Casimir bounds for a Heisenberg magnet on the infinite square-kagome lattice

Site i has spin sᵢ and spin vector Sᵢ (ħ = 1), for which its name also stands. Letters name the sites of a cell, subscripts give the cell's coordinates, and H is the sum of h over all translations. Enclose the ground-state energy per cell, e₀, for
  (a) h = 2a₀₀·b₀₀ + 2b₀₀·c₀₀ + 2c₀₀·d₀₀ + 2a₀₀·d₀₀ + a₀₀·f₀₀ + b₀₀·f₀₀ + c₁₀·f₀₀ + d₁₀·f₀₀ + b₀₀·g₀₀ + c₀₀·g₀₀ + a₀₁·g₀₀ + d₀₁·g₀₀, with spin 1 on sites a, b, c and d; 1/2 on sites f and g
  (b) h = 5a₀₀·b₀₀ + 5b₀₀·c₀₀ + 5c₀₀·d₀₀ + 5a₀₀·d₀₀ + 3a₀₀·f₀₀ + 3b₀₀·f₀₀ + 3c₁₀·f₀₀ + 3d₁₀·f₀₀ + 3b₀₀·g₀₀ + 3c₀₀·g₀₀ + 3a₀₁·g₀₀ + 3d₀₁·g₀₀, with all spins 1/2

(a) Giving each term its own lowest eigenvalue, e₀ ≥ −24. Larger blocks can do better, and the addition of angular momenta solves some of them. Translates of a term count as the same term.

If the spins of two groups of sites add up to p ≥ q, the scalar product of their spin vectors is at least −q(p + 1). Allowing stars (a site with some of its neighbours), write h as the sum of the left sides in
  a₀₁·(g₀₀ + b₀₁ + d₀₁ + f₀₁) ≥ −1·4 = −4
  b₀₀·(a₀₀ + c₀₀ + f₀₀ + g₀₀) ≥ −4
  c₁₀·(f₀₀ + b₁₀ + d₁₀ + g₁₀) ≥ −4
  d₁₁·(g₁₀ + f₀₁ + a₁₁ + c₁₁) ≥ −4
The shared terms add up: 1 + 1 = 2 for a₀₀·b₀₀, a₀₀·d₀₀, b₀₀·c₀₀, c₀₀·d₀₀. So e₀ ≥ −16.

Over all pairs of a group with total spin S, Σ Sᵢ·Sⱼ = [S(S+1) − Σ sᵢ(sᵢ+1)]/2. Allowing fully connected groups, write h as the sum of the left sides in
  a₀₀·(b₀₀ + d₀₀) ≥ −1·3 = −3
  c₀₀·(b₀₀ + d₀₀) ≥ −3
  a₀₀·b₀₀ + a₀₀·f₀₀ + b₀₀·f₀₀ ≥ (3/4 − 2·2 − 3/4)/2 = −2
  b₀₀·c₀₀ + b₀₀·g₀₀ + c₀₀·g₀₀ ≥ −2
  f₀₀·c₁₀ + f₀₀·d₁₀ + c₁₀·d₁₀ ≥ (3/4 − 3/4 − 2·2)/2 = −2
  g₀₀·a₀₁ + g₀₀·d₀₁ + a₀₁·d₀₁ ≥ −2
Here 1 + 1 = 2 for a₀₀·b₀₀, a₀₀·d₀₀, b₀₀·c₀₀, c₀₀·d₀₀. So e₀ ≥ −14. Allowing bipartite blocks (two groups with every bond between them) gains nothing.

For an upper bound, take the state, repeated in every cell, with
  b₀₀ + d₀₀ (spin 2) and a₀₀ + c₀₀ (spin 2) coupled to spin 0, with scalar product −6
  f₀₀ᶻ = g₀₀ᶻ = 1/2
In a group of sites at its largest spin p, Sᵢ acts as sᵢ/p times the group's spin, and an inner bond gives sᵢsⱼ. A bond between separate factors of the state gives ⟨Sᵢᶻ⟩⟨Sⱼᶻ⟩. This gives ⟨h⟩ = 2·(−3/2) + 2·(−3/2) + 2·(−3/2) + 2·(−3/2) = −12.

Hence −14 ≤ e₀ ≤ −12, a gap of 17% of the trial energy's depth below the spectrum's mean (at 0).

(b) Term by term, e₀ ≥ −33.

Allowing stars, write h as the sum of the left sides in
  (5/2)a₀₁·(g₀₀ + b₀₁ + d₀₁ + f₀₁) ≥ −(5/2)·(1/2)·3 = −15/4
  (5/2)b₀₀·(a₀₀ + c₀₀ + f₀₀ + g₀₀) ≥ −15/4
  (5/2)c₁₀·(f₀₀ + b₁₀ + d₁₀ + g₁₀) ≥ −15/4
  (5/2)d₁₁·(g₁₀ + f₀₁ + a₁₁ + c₁₁) ≥ −15/4
  (1/2)f₀₀·(a₀₀ + b₀₀ + c₁₀ + d₁₀) ≥ −(1/2)·(1/2)·3 = −3/4
  (1/2)g₀₀·(b₀₀ + c₀₀ + a₀₁ + d₀₁) ≥ −3/4
Here 5/2 + 1/2 = 3 for a₀₁·g₀₀, a₀₀·f₀₀, b₀₀·f₀₀, b₀₀·g₀₀, c₁₀·f₀₀, c₀₀·g₀₀, d₀₁·g₀₀, d₁₀·f₀₀; 5/2 + 5/2 = 5 for a₀₀·b₀₀, a₀₀·d₀₀, b₀₀·c₀₀, c₀₀·d₀₀. So e₀ ≥ −33/2 = −16.5.

Allowing fully connected groups, write h as the sum of the left sides in
  2a₀₀·(b₀₀ + d₀₀) ≥ −2·(1/2)·2 = −2
  2c₀₀·(b₀₀ + d₀₀) ≥ −2
  3[a₀₀·b₀₀ + a₀₀·f₀₀ + b₀₀·f₀₀] ≥ 3(3/4 − 3·(3/4))/2 = −9/4
  3[b₀₀·c₀₀ + b₀₀·g₀₀ + c₀₀·g₀₀] ≥ −9/4
  3[f₀₀·c₁₀ + f₀₀·d₁₀ + c₁₀·d₁₀] ≥ −9/4
  3[g₀₀·a₀₁ + g₀₀·d₀₁ + a₀₁·d₀₁] ≥ −9/4
Here 2 + 3 = 5 for a₀₀·b₀₀, a₀₀·d₀₀, b₀₀·c₀₀, c₀₀·d₀₀. So e₀ ≥ −13. Allowing bipartite blocks gains nothing.

For an upper bound, take the state, repeated in every cell, with
  b₀₀ + d₀₀ (spin 1) and a₀₀ + c₀₀ (spin 1) coupled to spin 0, with scalar product −2
  f₀₀ᶻ = g₀₀ᶻ = 1/2
This gives ⟨h⟩ = 5·(−1/2) + 5·(−1/2) + 5·(−1/2) + 5·(−1/2) = −10.

Hence −13 ≤ e₀ ≤ −10, a gap of 30% of the trial energy's depth below the spectrum's mean (at 0).